A one-dimensional cluster ABCD with contact forces

The real line holds one particle A of mass 5, one particle B of mass 1, one particle C of mass 1 and one particle D of mass 1. H = Σpᵢ²/2mᵢ + Σgᵢⱼδ(xᵢ − xⱼ) over six pairs (ħ = 1), where g(AB) = −1, g(AC) = 1, g(AD) = 2, g(BC) = −2, g(BD) = −1 and g(CD) = −1. Is ABCD stable, and where is the bottom E of its spectrum?

Decimal bounds are rounded outwards (lower ones down, upper ones up). Percentages come from the printed bounds.

A pair of reduced mass μ has the cusp exp(−κ|x|), with κ = −μg: κ(AB) = 1 × 5/6 = 5/6, κ(AC) = −1 × 5/6 = −5/6, κ(AD) = −2 × 5/6 = −5/3, κ(BC) = 2 × 1/2 = 1, κ(BD) = 1 × 1/2 = 1/2 and κ(CD) = 1 × 1/2 = 1/2. So AB is bound at −½ × 5/6 × 1 = −5/12, BC is bound at −½ × 1 × 2 = −1, BD is bound at −½ × 1/2 × 1 = −1/4 and CD is bound at −½ × 1/2 × 1 = −1/4.

Hall–Post: the internal kinetic energy is the sum of the pairs' relative ones with weights (mᵢ + mⱼ)/8, and each weight divides that pair's energy. Dropping the AC and AD repulsion leaves E ≥ −(5/12)/(3/4) − 1/(1/4) − (1/4)/(1/4) − (1/4)/(1/4) = −59/9 ≥ −6.5556.

Barta: E is at least the least Hψ/ψ of any positive ψ. The product ψ of the six cusps cancels every δ, and decays in each gap at the rate a = Σκ of the pairs spanning it. With vᵢ = −∂ᵢ ln ψ/mᵢ, the twelve orderings up to reflection have
ordering | a | v | Hψ/ψ = −Σ½mv²
ABCD | −5/3, −1, −2/3 | 1/3, −2/3, −1/3, −2/3 | −7/9
ABDC | −5/3, −1, 2/3 | 1/3, −2/3, −5/3, 2/3 | −19/9
ACBD | −5/3, 2/3, −2/3 | 1/3, −7/3, 4/3, −2/3 | −37/9
ACDB | −5/3, 2/3, 7/3 | 1/3, −7/3, −5/3, 7/3 | −64/9
ADBC | −5/3, 1, 2/3 | 1/3, −8/3, 1/3, 2/3 | −37/9
ADCB | −5/3, 1, 7/3 | 1/3, −8/3, −4/3, 7/3 | −67/9
BACD | 7/3, −1, −2/3 | −7/3, 2/3, −1/3, −2/3 | −37/9
BADC | 7/3, −1, 2/3 | −7/3, 2/3, −5/3, 2/3 | −49/9
BCAD | 7/3, 1, −2/3 | −7/3, 4/3, 1/3, −2/3 | −37/9
BDAC | 7/3, 2/3, 2/3 | −7/3, 5/3, 0, 2/3 | −13/3
CABD | 2/3, 2/3, −2/3 | −2/3, 0, 4/3, −2/3 | −4/3
CBAD | 2/3, 1, −2/3 | −2/3, −1/3, 1/3, −2/3 | −7/9
The least value, in ADCB, proves E ≥ −67/9 ≥ −7.4445. The rate between A and BCD is −5/3, so ψ is not normalizable and is no trial state.

The v need not be a gradient. Squaring ∂ᵢ + mᵢvᵢ proves E ≥ −max Σ½mv² whenever the separation speeds of two neighbours, before and after their exchange, add up to at least −2g: 2 for AB, −2 for AC, −4 for AD, 4 for BC, 2 for BD and 2 for CD. The optimum rounds to this, with v reversed and negated in mirror images.
ordering | v | Σ½mv²
ABCD | −0.39, −0.6, 1.02, 1.51 | 2.2205
ABDC | −0.35, −0.49, 0.35, 1.86 | 2.21735
ACBD | 0, −1.71, 0.67, 1.04 | 2.2273
ACDB | 0, −1.44, −0.09, 1.54 | 2.22665
ADBC | 0, −1.37, −0.21, 1.59 | 2.22455
ADCB | 0, −1.17, −0.52, 1.68 | 2.23085
BACD | −1.84, 0.37, −0.43, 0.43 | 2.21995
BADC | −1.78, 0.36, −0.57, 0.57 | 2.2331
BCAD | −1.6, 0.99, 0.16, −0.21 | 1.8561
BDAC | −1.19, 1.3, −0.06, 0.22 | 1.58625
CABD | −0.53, −0.34, 1.22, 0.99 | 1.6637
CBAD | −1.68, −0.16, 0.39, −0.14 | 1.81405
In ACBD, for instance, AC has −1.71 + 0.19 = −1.52 with CABD, CB has 2.38 + 1.62 = 4 with ABCD and BD has 0.37 + 1.63 = 2 with ACDB. Hence E ≥ −2.2331.

For an upper bound, let the rate in a gap depend freely on the two groups that it separates: a = 0.01 for A–BCD, 1.5 for B–ACD, 1.5 for C–ABD, 1 for D–ABC, 1.5 for AB–CD, 1.5 for AC–BD and 1.1 for AD–BC.
ordering | probability, rounded to sum to 1 | v | Σ½mv² | contacts Σga
ABCD | 0.1926 | −0.002, −1.49, 0.5, 1 | 1.735 | −0.01 − 3 − 1 = −4.01
ABDC | 0.1284 | −0.002, −1.49, 0, 1.5 | 2.235 | −0.01 − 1.5 − 1.5 = −3.01
ACBD | 0.1926 | −0.002, −1.49, 0.5, 1 | 1.735 | 0.01 − 3 − 1 = −3.99
ACDB | 0.1284 | −0.002, −1.49, 0, 1.5 | 2.235 | 0.01 − 1.5 − 1.5 = −2.99
ADBC | 0.1751 | −0.002, −1.09, −0.4, 1.5 | 1.799 | 0.02 − 1.1 − 3 = −4.08
ADCB | 0.1751 | −0.002, −1.09, −0.4, 1.5 | 1.799 | 0.02 − 1.1 − 3 = −4.08
BACD | 0.0013 | −1.5, 0, 0.5, 1 | 1.750 | −1.5 + 1.5 − 1 = −1
BADC | 0.0009 | −1.5, 0, 0, 1.5 | 2.250 | −1.5 + 3 − 1.5 = 0
BCAD | 0.0017 | −1.5, 0.4, 0.02, 1 | 1.706 | −3 + 1.1 + 2 = 0.1
BDAC | 0.0009 | −1.5, 0, 0, 1.5 | 2.250 | −1.5 + 3 + 1.5 = 3
CABD | 0.0013 | −1.5, 0, 0.5, 1 | 1.750 | 1.5 − 1.5 − 1 = −1
CBAD | 0.0017 | −1.5, 0.4, 0.02, 1 | 1.706 | −3 − 1.1 + 2 = −2.1
The unrounded entries give E ≤ −1.8568, and sums of 3, 8 and 24 such functions give −1.8757, −1.8774 and −1.8788 (0.75 s).

Against E ≤ −1.8788, relative gaps are 249% for Hall–Post, 296% for Barta and 18% for the unrounded v, whose bound is −2.2253 (10 ms). Dropping the AC repulsion lowers that to −2.281. Dropping the AD repulsion lowers that to −2.239.

The same bound on the fragments gives thresholds of at least −1.8832 for A + BCD, at least −1.3871 for D + ABC, −1 for AD + BC, −2/3 for AB + CD, at least −0.6575 for C + ABD, at least −0.2501 for B + ACD and −1/4 for AC + BD. The upper bound is not below the value for A + BCD, so stability is left open.